The Neumann gap of an octomino

A B C · ·
D E F G H

With ∂ψ/∂n = 0 on the boundary of these 8 unit squares, the continuum −∇² has λ₁ = 0. Bound λ₂. How good are the upper bounds from its area and moments?

Bounds are rounded outwards (lower ones down, upper ones up). Widths and ratios come from the printed bounds.

Let m be the mean of ψ on a square. Over adjacent pairs, Σ(m − m′)² ≤ ∫|∇ψ|², and the variance within the squares is at most ∫|∇ψ|²/π². Adding the variances between and within them gives 1/λ₂ ≤ 1/a + 1/π², where a is the gap of the squares' graph Laplacian.

Dropping AD and CF leaves a tree. Join every pair of squares by its path. By Cauchy–Schwarz, 8/a is at most the largest total length of the paths through one link.

link | smaller side | sizes | each side's summed distances to it | total length
EF | FGH | 3, 5 | 3, 6 | 3×5 + 5×3 + 3×6 = 48
BE | ABC | 3, 5 | 2, 7 | 3×5 + 5×2 + 3×7 = 46
FG | GH | 2, 6 | 1, 11 | 2×6 + 6×1 + 2×11 = 40
GH | H | 1, 7 | 0, 17 | 7 + 17 = 24
AB | A | 1, 7 | 0, 13 | 7 + 13 = 20
BC | C | 1, 7 | 0, 13 | 7 + 13 = 20
DE | D | 1, 7 | 0, 11 | 7 + 11 = 18

So a ≥ 1/6 and λ₂ ≥ 0.163. The full Laplacian has the diagonal (2, 3, 2, 2, 3, 3, 2, 1). With 0.345 taken off it, the pivots are 1.66, 2.05, 1.17, 0.798, −0.554, 8.01, 1.53, 0.0014. Only E's is negative, so a > 0.345 and λ₂ ≥ 0.333. From above, try a bilinear ψ with these corner values:

−12 −10  −4  −2   ·   ·
−12 −10  −4   5  19  24
−12 −10  −3   8  19  24

Summed from A to H, ∫|∇ψ|² = (24 + 216 + 304 + 24 + 256 + 628 + 960 + 150)/6 = 427, ∫ψ² = (4368 + 1872 + 196 + 4368 + 1768 + 394 + 6330 + 16716)/36 = 3001/3 and ∫ψ = −5/4. Without its mean, ψ gives λ₂ ≤ 0.427. On triangles of diameter h, Crouzeix–Raviart elements with Liu's correction, and conforming linear ones, give these lower and upper bounds:

h | edges | lower | upper | width/upper | time
1 | 55 | 0.365 | 0.426 | 14% | 10 ms
1/2 | 206 | 0.382 | 0.405 | 5.7% | 20 ms
1/4 | 796 | 0.3888 | 0.3970 | 2.1% | 40 ms
1/8 | 3128 | 0.3912 | 0.3943 | 0.79% | 0.2 s (also bounding λ₃ to λ₆)

From the picture's lower left corner, the centroid is (17/8, 7/8), the variances of x and y are 349/192 and 61/192, and their covariance is −15/64. So 4x − y, less its mean, gives λ₂ ≤ 0.544, which is 1.4 times the table's 0.3943. The disc of equal area (Szegő–Weinberger) gives 1.8412²π/8 ≤ 1.34, or 3.4 times.